Certified correlations of the spin-(3/2, ½) Heisenberg dimerized J₁–J₂ chain

Each cell n ∈ ℤ has spins aₙ and bₙ of lengths 3/2 and ½ (ħ = 1), and

H = Σₙ [aₙ·bₙ + 2 bₙ·aₙ₊₁ + 0.5 (aₙ·aₙ₊₁ + bₙ·bₙ₊₁)].

Bound the mean of O = aₙ·bₙ, averaged over n, in every ground state, and then other correlations.

Bounds are rounded outwards (lower ones down, upper ones up). Widths come from the printed bounds.

The spectrum of O runs from −1.25 to 0.75. A matrix-product state of bond dimension χ = 48 has energy at most U = −3.2157 per cell. A ground state of H is a trial state for H + tΣₙO, so if that operator's energy is at least L(t), then t⟨O⟩ ≥ L(t) − U.

For t = 0.5, that operator is the sum of the translates of

K = 0.4 a₁·b₁ + 1.1 a₂·b₂ + 0.72 b₁·a₂ + 1.28 b₂·a₃ + 0.18 a₁·a₂ + 0.32 a₂·a₃ + 0.5 b₁·b₂.

The lowest sectors of K begin at −3.132 for total spin ½, −3.123 for 3/2 and −2.907 for 5/2. So ⟨O⟩ ≥ (−3.132 + 3.2157)/0.5 ≥ 0.167.

For t = −1, take

K = 1.4 b₁·a₂ + 0.6 b₂·a₃ + 0.25 a₁·a₂ + 0.25 a₂·a₃ + 0.5 b₁·b₂.

The lowest sectors of K begin at −3.445 for total spin ½, −3.837 for 3/2 and −3.077 for 5/2. So ⟨O⟩ ≤ (−3.837 + 3.2157)/(−1) ≤ 0.622.

Averaged over translations, any state's density matrix on the consecutive sites a₁, b₁, a₂, b₂, a₃, b₃, a₄, b₄ (written a₁…b₄) has equal marginals on its first and last six spins. Minimizing the energy over all such matrices, at round values of t picked with hindsight from the optimization below, gives:

t | L(t) | ⟨O⟩
−1 | −3.807 | ≤ 0.592
−0.5 | −3.510 | ≤ 0.589
−0.2 | −3.3487 | ≤ 0.665
0.2 | −3.1639 | ≥ 0.259
0.5 | −3.076 | ≥ 0.279
1 | −3.250 | ≥ −0.035

With t optimized for each side, and shown rounded, the interval closes as follows. Each row rests on separate certificates, which are not printed. At infinite t, H drops out, which leaves a bound on O alone, such as an end of its spectrum. Widths are fractions of the operator's spectral range.

best cluster tried of each length, by L(0) | L(0) | best t (lower, upper) | ⟨O⟩ | width | time
a₁…b₂ | −3.50001 | 0.776, −∞ | −0.160 to 0.75 | 46% | 0.08 s
a₁…a₃ | −3.275 | 0.373, −0.89454 | 0.244 to 0.613 | 18% | 0.1 s
b₁…a₄ | −3.252 | 0.3446, −0.63 | 0.304 to 0.591 | 14% | 0.2 s
b₁…b₄ | −3.252 | 0.355, −0.669 | 0.309 to 0.585 | 14% | 0.4 s
a₁…b₄ | −3.252 | 0.407, −0.669 | 0.311 to 0.585 | 14% | 5 s

Without any U, a₁…b₄ allows −1.25 to 0.75; with U = −1.99999 (χ = 1), −1.106 to 0.75; with U = −3.023 (χ = 2), −0.089 to 0.710; with U = −3.181 (χ = 4), 0.226 to 0.626; with U = −3.205 (χ = 8), 0.285 to 0.600.

The same method bounds other means. The last two columns, from the density matrix that gives L(0) and from the trial state, are uncertified.

operator | spectral range | proved on a₁…b₄ | width | at L(0) | trial state
aₙ·bₙ | 2 | 0.311 to 0.585 | 14% | 0.464 | 0.399
bₙ·aₙ₊₁ | 2 | −1.25 to −1.207 | 2.2% | −1.250 | −1.240
aₙ·aₙ₊₁ | 6 | −2.519 to −2.101 | 7.0% | −2.339 | −2.178
bₙ·bₙ₊₁ | 1 | −0.178 to −0.011 | 17% | −0.093 | −0.092
aₙ·bₙ₊₁ | 2 | −0.523 to −0.061 | 23% | −0.308 | −0.148
bₙ·aₙ₊₂ | 2 | 0.329 to 0.587 | 13% | 0.469 | 0.468
aₙ·aₙ₊₂ | 6 | 0.873 to 1.872 | 17% | 1.552 | 1.063
bₙ·bₙ₊₂ | 1 | −0.039 to 0.143 | 18% | 0.060 | 0.040
aₙ·bₙ₊₂ | 2 | −0.029 to 0.587 | 31% | 0.469 | 0.112

These averages over n have consequences. The term aₙ·bₙ has a positive mean energy, at least 0.311. The spins bₙ and aₙ₊₁ are entangled for at least some n, as −1.207 < −0.75, the limit for separable states. The signs of ⟨bₙ·bₙ₊₂⟩ and ⟨aₙ·bₙ₊₂⟩ stay open.